Ising model on the NbO net, with J₁, J₃ and J₄

The infinite NbO net consists of the integer points (x, y, z) with one or two odd coordinates, with metric R² = x² + y² + z². Each site has a spin σ = ±1, and H = Σ J σᵢσⱼ, counting each pair once, with couplings labelled by symmetry class.

class | R² | example | pairs per site
1 | 1 | (1,0,0) to (1,1,0) | 2
3 | 3 | (1,1,0) to (0,0,1) | 4
4 | 4 | (0,1,0) to (2,1,0), a site at its midpoint | 2

Bound the ground-state energy per site, E₀, for (J₁, J₃, J₄) = (−5, 4, 5), (5, 1, 4), (6, −1, 1), (−6, 1, 1) and (4, −1, 2).

With spatial averages C = ⟨σᵢσⱼ⟩, the energy per site is E = 2J₁C₁ + 4J₃C₃ + 2J₄C₄. An inequality that holds in every state of a small cluster can be averaged over all the cluster's symmetry images. That makes it a linear constraint on these moments in any configuration, periodic or not. Below, a, b, c, … are the values on a cluster's sites, in order, and brackets give the classes of their pairs. Each step adds a constraint that the last optimum violates, and minimizes E again. The steps were picked from a wider search, with the final certificate known.

For (−5, 4, 5), E = −10C₁ + 16C₃ + 10C₄. Term by term, E ≥ −36 at the moments (C₁, C₃, C₄) = (1, −1, −1).
On the triangle a (0,1,0), b (2,1,0), c (1,0,1) [ac, bc in class 3; ab in 4], ⟨(a+b+c)²⟩ = 3 + 4C₃ + 2C₄ ≥ 1, as the sum is odd, so L₁ = 1 + 2C₃ + C₄ ≥ 0. It was −2 at the last optimum; now linear programming gives E ≥ −20 at (1, 0, −1).
On the straight row a (0,1,0), b (1,1,0), c (2,1,0) [ab, bc in 1; ac in 4], (a−b+c)² ≥ 1 gives L₂ = 1 − 2C₁ + C₄ ≥ 0. It was −2; now E ≥ −16 at (1, −1, 1).
On the tetrahedron a (0,1,0), b (1,1,0), c (1,0,0), d (1,0,1) [ab, bc, cd in 1; da in 3], one of a = b, b = c, c = d, d ≠ a must fail. Their failure rates obey 3(1 − C₁)/2 + (1 + C₃)/2 ≥ 1, or L₃ = 2 − 3C₁ + C₃ ≥ 0. It was −2; now E ≥ −13 at (1/2, −1/2, 0).
On a (1,0,−1), b (1,0,0), c (0,1,0), d (1,1,0), e (2,1,0), f (1,0,1), add these lines, whose means follow the arrows:
  −(ab + bf + cd + de) − 2bd → −6C₁
  ac + ae + cf + ef → 4C₃
  af + ce → 2C₄
Over 2⁶ states the least sum is −4, so L₄ = 2 − 3C₁ + 2C₃ + C₄ ≥ 0. It was −1/2; now E ≥ −12 at (1/3, −1/3, −1/3).
On a (1,0,−1), b (1,0,0), c (0,1,0), d (1,1,0), e (2,1,0), f (1,2,0), g (1,0,1), add:
  −(ab + bd + bg + df) − 2(cd + de) → −8C₁
  2(ac + ae + cg + eg) → 8C₃
  3ce + 2ag + bf → 6C₄
  cf + ef − (ad + dg) → 0, in a further class 2, with R² = 2
Over 2⁷ states the least sum is −6, so L₅ = 3 − 4C₁ + 4C₃ + 3C₄ ≥ 0. It was −2/3; now E ≥ −32/3 at (1/3, −2/3, 1/3).
The certificate is E + 32/3 = (10/3)L₁ + (2/3)L₄ + 2L₅, in which no term is negative. From above, a search of periodic cells suggests σ = −1 only at (1,0,0), (0,0,1), (1,0,1), (0,1,1), (0,0,3), (1,0,3), with periods (2,2,0), (2,0,2), (0,2,2) (12-site cell). Per cell 8 of 24, 40 of 48 and 8 of 24 pairs are antiparallel, which matches the optimum, so E₀ = −32/3.
Relative to the ordering energy (a uniformly random configuration’s energy minus this one’s), 32/3, the gap went 238%, 88%, 50%, 22%, 13%, 0, and dropping one constraint reopens it to 50% (L₁), 1.3% (L₄) or 13% (L₅). For general couplings the multipliers are (2J₁ + 10J₃ − 4J₄)/3 on L₁, (8J₃ − 2J₁ − 8J₄)/3 on L₄ and 2J₄ − 2J₃ on L₅. Varying J₄ alone, the proof holds for 4 ≤ J₄ ≤ 21/4. Below 4 the structure is beaten by σ = −1 only where x ≡ 0 mod 2 (6-site cell), with moments (1/3, −1, 1). Above 21/4 it is beaten by σ = −1 only at (1,0,0), (0,0,1), (1,0,1), (0,1,1), (0,1,2), (1,1,2), with periods (2,2,0), (2,0,2), (0,2,2) (12-site cell), with moments (0, 0, −1).

For (5, 1, 4), E = 10C₁ + 4C₃ + 8C₄. With L₁ to L₅, E ≥ −18 at (−1, 0, −1).
On the sites of L₂, (a+b+c)² ≥ 1 gives L₆ = 1 + 2C₁ + C₄ ≥ 0. It was −2; now E ≥ −8 at (0, 0, −1).
The certificate is E + 8 = 2L₁ + 5L₆ + (1 + C₄). Take σ = −1 only at (1,0,0), (0,0,1), (1,0,1), (0,1,1), (0,1,2), (1,1,2), with periods (2,2,0), (2,0,2), (0,2,2) (12-site cell). Per cell 12 of 24, 24 of 48 and 24 of 24 pairs are antiparallel, which matches the optimum, so E₀ = −8.
Relative to the ordering energy, 8, the gap went 125%, 0, and dropping one constraint reopens it to 20% (L₁) or 125% (L₆). The simpler choice of σ = −1 only where x + y + z ≡ 0 mod 2 (6-site cell) has moments (−1, −1, 1), so the certificate's nonzero term is 1 + C₄ = 2, and it lies 2 above the lower bound.

For (6, −1, 1), E = 12C₁ − 4C₃ + 2C₄. With L₁ to L₆, E ≥ −14 at (−1, 1, 1).
On the tetrahedron a (1,0,1), b (0,1,0), c (1,1,0), d (1,0,0) [bc, cd, da in 1; ab in 3], one of a = b, b ≠ c, c ≠ d, d ≠ a must fail. Their failure rates obey (1 − C₃)/2 + 3(1 + C₁)/2 ≥ 1, or L₇ = 2 + 3C₁ − C₃ ≥ 0. It was −2; now E ≥ −26/3 at (−1/3, 1, −1/3).
On the sites of L₁, (a+b−c)² ≥ 1 gives L₈ = 1 − 2C₃ + C₄ ≥ 0. It was −4/3; now E ≥ −8 at (−1/2, 1/2, 0).
On a (1,0,−1), b (1,−1,0), c (1,0,0), d (0,1,0), e (1,1,0), f (2,1,0), g (0,0,1), k (1,0,1), add:
  4ce + 3(ac + ck + de) + 2(ef + gk) + bc → 18C₁
  −(af + bg + eg + fk) − 2(ad + dk) → −8C₃
  2ak + df → 3C₄
  ab + cg − 2dg → 0, in class 2
  ag − bf → 0, in a further class 5, with R² = 5
Over 2⁸ states the least sum is −11, so L₉ = 11 + 18C₁ − 8C₃ + 3C₄ ≥ 0. It was −2; now E ≥ −22/3 at (−2/3, 0, 1/3).
The certificate is E + 22/3 = L₆ + (4/3)L₇ + (1/3)L₉. Take σ = −1 only where 2x + 2y + z ≡ 0, 1 mod 4 (12-site cell). Per cell 20 of 24, 24 of 48 and 8 of 24 pairs are antiparallel, which matches the optimum, so E₀ = −22/3.
Relative to the ordering energy, 22/3, the gap went 91%, 18%, 9.1%, 0, and dropping one constraint reopens it to 9.1% (L₆), 9.1% (L₇) or 9.1% (L₉). For general couplings the multipliers are (J₁ + 6J₃ + 2J₄)/2 on L₆, (4J₁ + 12J₃ − 8J₄)/3 on L₇ and (2J₄ − J₁ − 6J₃)/6 on L₉. Varying J₃ alone, the proof holds for −4/3 ≤ J₃ ≤ −2/3. Below −4/3 the structure is beaten by σ = −1 only where y + z ≡ 0 mod 2 (3-site cell), with moments (−1/3, 1, 1). Above −2/3 it is beaten by σ = −1 only where x + y + z ≡ 0 mod 2 (6-site cell), with moments (−1, −1, 1).

For (−6, 1, 1), E = −12C₁ + 4C₃ + 2C₄. With L₁ to L₉, E ≥ −38/5 at (3/5, −1/5, 1/5).
On the sites of L₉, add:
  −bc − 2(ef + gk) − 3(ac + ck + de) − 4ce → −18C₁
  2(ad + dk) + af + bg + eg + fk → 8C₃
  2ak + df → 3C₄
  ab + cg − 2dg → 0, in class 2
  bf − ag → 0, in class 5
Over 2⁸ states the least sum is −11, so L₁₀ = 11 − 18C₁ + 8C₃ + 3C₄ ≥ 0. It was −4/5; now E ≥ −22/3 at (2/3, 0, 1/3).
The certificate is E + 22/3 = L₂ + (4/3)L₃ + (1/3)L₁₀. Take σ = −1 only where z ≡ 0, 1 mod 4 (12-site cell). Per cell 4 of 24, 24 of 48 and 8 of 24 pairs are antiparallel, which matches the optimum, so E₀ = −22/3.
Relative to the ordering energy, 22/3, the gap went 3.6%, 0, and dropping one constraint reopens it to 9.1% (L₂), 9.1% (L₃) or 3.6% (L₁₀). As C₁ = 2/3 − (1/4)L₂ − (2/3)L₃ + (1/12)L₁₀, any configuration within ε of E₀ has 2/3 − (1/2)ε ≤ C₁ ≤ 2/3 + (1/4)ε.

For (4, −1, 2), E = 8C₁ − 4C₃ + 4C₄. With L₁ to L₁₀, E ≥ −28/5 at (−2/5, 2/5, −1/5).
On the sites of L₅, add:
  2(cd + de) + ab + bd + bg + df → 8C₁
  −2(ac + ae + cg + eg) → −8C₃
  3ce + 2ag + bf → 6C₄
  cf + ef − (ad + dg) → 0, in class 2
Over 2⁷ states the least sum is −6, so L₁₁ = 3 + 4C₁ − 4C₃ + 3C₄ ≥ 0. It was −4/5; now E ≥ −5 at (−1/2, 1/4, 0).
On a (1,0,0), b (0,1,0), c (1,1,0), d (2,1,0), e (1,2,0), f (0,0,1), g (1,0,1), k (2,0,1), l (0,1,1), m (2,1,1), o (0,2,1), p (1,2,1), r (2,2,1), s (1,0,2), t (0,1,2), u (1,1,2), v (2,1,2), w (1,2,2), add:
  5(ac + ag + bc + bl + cd + ce + dm + ep + fg + fl + gk + gs + km + lo + lt + mr + mv + op + pr + pw + su + tu + uv + uw) → 120C₁
  −3(al + am + bg + bp + cf + ck + co + cr + dg + dp + el + em + fu + gt + gv + ku + ls + lw + ms + mw + ou + pt + pv + ru) → −72C₃
  4(ae + as + bd + bt + dv + ew + fk + fo + kr + or + sw + tv) → 48C₄
  ab + ad + af + ak + be + bf + bo + de + dk + dr + eo + er + fs + ft + ks + kv + ot + ow + rv + rw + st + sv + tw + vw − 2(cg + cl + cm + cp + gl + gm + gu + lp + lu + mp + mu + pu) → 0, in class 2
Over 2¹⁸ states the least sum is −72, so L₁₂ = 3 + 5C₁ − 3C₃ + 2C₄ ≥ 0. It was −1/4; now E ≥ −24/5 at (−2/5, 1/5, −1/5).
The certificate is E + 24/5 = (6/5)L₆ + (2/5)L₁₁ + (4/5)L₁₂. Take σ = −1 only at (0,1,−1), (−1,0,0), (1,0,0), (0,1,0), (1,3,0), (0,0,1), (1,2,1), (0,3,1), (1,0,2), (0,1,2), (1,0,3), (0,1,3), with periods (2,0,−2), (2,2,2), (2,−2,2) (24-site cell). Per cell 36 of 48, 40 of 96 and 24 of 48 pairs are antiparallel, and the moments are (−1/2, 1/6, 0), so −24/5 ≤ E₀ ≤ −14/3. The gap, (2/5)·(1/3) = 2/15, comes from L₁₁ = 1/3. The search did not close it.
Relative to the ordering energy, 14/3, the gap went 20%, 7.1%, 2.9%, and dropping one constraint widens it to 17% (L₆), 7.1% (L₁₁) or 7.1% (L₁₂). The simpler choice of σ = −1 only where x − 2y + z ≡ 0, 3, 5 mod 8 (12-site cell) has moments (−1/3, 1/12, −1/3), so the certificate's nonzero terms are L₁₁ = 1/3 and L₁₂ = 5/12, and it lies (2/5)·(1/3) + (4/5)·(5/12) = 7/15 above the lower bound.

The searches whose results were kept took 2 s.